Gap of an XYZ ferromagnet at its factorizing field on the star lattice 3.12.12

Spins ½ sit on the star lattice 3.12.12 (each site has 2 triangle bonds and 1 linking bond). H sums a term h over the bonds: P + (1/2)Q on triangle bonds and 2P + 2Q on linking bonds, where P projects on |↑↑⟩ − 3|↓↓⟩ and Q on the singlet. Bound the least nonzero level Δ in the limit of large tori.

All bounds are rounded outwards (lower ones down, upper ones up). The percentage width comes from the printed bounds.

In Pauli matrices, h = 3/8 − (11/40)XX′ + (1/40)YY′ + (1/8)ZZ′ − (1/5)(Z + Z′) on triangle bonds and h = 1 − (4/5)XX′ − (1/5)YY′ − (2/5)(Z + Z′) on linking bonds. The two uniform products of |↑⟩ ± (√3/3)|↓⟩ have zero energy, and overlap by 1/2 per site.

Upper bounds. Call one ground state's spin 0 and the orthogonal spin 1. Then h on triangle bonds gives 01 the energy 11/20 and 11 the energy 2/5, with amplitude 1/20 for 01 ↔ 10 and −√3/5 for 01 ↔ 11; h on linking bonds gives 01 the energy 8/5 and 11 the energy 4/5, with amplitude −2/5 for 01 ↔ 10 and −2√3/5 for 01 ↔ 11. Waves of a few flips become orthogonal to both ground states on large tori. One flip spread evenly over all sites costs 2 × 3/5 + 1 × 6/5 = 12/5. The normalized uniform waves of one flip, two on triangle bonds and two on linking bonds have the matrix [[12/5,−2√3/5,−2√6/5], [−2√3/5,24/5,0], [−2√6/5,0,3]], whose lowest level gives Δ ≤ 1.58. The best one-flip Bloch wave found gives Δ ≤ 2.26. Bloch waves of all configurations within 1, 2, 3, 4, 5 moves of one flip (15, 41, 125, 389, 1281 per cell, 0.4 s) give 1.55, 1.45, 1.38, 1.35, 1.34, and 42.1% of the best one's weight is on single flips.

Lower bounds come from H² ≥ γH. In H², products of disjoint bonds are ≥ 0, and adjacent ones obey {h,h′} ≥ −c(h + h′), with c set by the worse parity sector of three spins:
linking then triangle, on ↑↑↑, ↓↓↑, ↓↑↓, ↑↓↓: h + h′ = [[6,−12,0,−6], [−12,41,−5,0], [0,−5,25,−20], [−6,0,−20,38]]/20, {h,h′} = [[4,−21,45,−36], [−21,90,−70,43], [45,−70,50,−115], [−36,43,−115,180]]/100, c = 0.5501 ≤ 0.551
triangle then triangle, on ↑↑↑, ↓↓↑, ↓↑↓, ↑↓↓: h + h′ = [[4,−6,0,−6], [−6,23,−5,0], [0,−5,10,−5], [−6,0,−5,23]]/20, {h,h′} = [[8,−42,60,−42], [−42,180,−115,61], [60,−115,50,−115], [−42,61,−115,180]]/400, c = (−7 + 3√41)/40 ≤ 0.306
Also (1/2)h ≤ h² ≤ h on triangle bonds and h² = 2h on linking bonds. So the weakest bonds, the triangle ones, are left with γ = 1/2 − 2 × 0.306 − 2 × 0.551 ≈ −1.2, which proves nothing.

Knabe's argument squares the star of bonds at each site, which counts each adjacent pair once and each h² twice. The star of 3 has gap (35 − 12√5)/20 ≥ 0.408. Then the weakest bonds, the linking ones, are left with γ = 0.408 + 0.408 − 2 ≈ −1.2, which proves nothing.
The triangles of bonds have gap 17/20. Square each instead, correct the count of h², and pay c for the adjacent pairs left over. Then the weakest bonds, the triangle ones, are left with γ = 1 × 0.85 − 2 × 0.551 ≈ −0.25, which proves nothing.

A semidefinite program instead splits H² − γH, sharing out its nearby products and each P and Q among clusters so that every cluster's operator is ≥ 0:
clusters added | shapes so far | unknown weights | Δ ≥ | seconds
three connected sites | 2 | 6 | fails (≈ −0.082) | 0.02
a site with its neighbours and all their mutual bonds | 3 | 16 | 0.286 | 0.05
all connected sets of 4 | 5 | 28 | 0.286 | 0.08
all connected sets of 5 | 8 | 69 | 0.350 | 0.2
Without the products of disjoint bonds, the last row would give 0.273.

So 0.350 ≤ Δ ≤ 1.34, a width of 74% of the upper bound.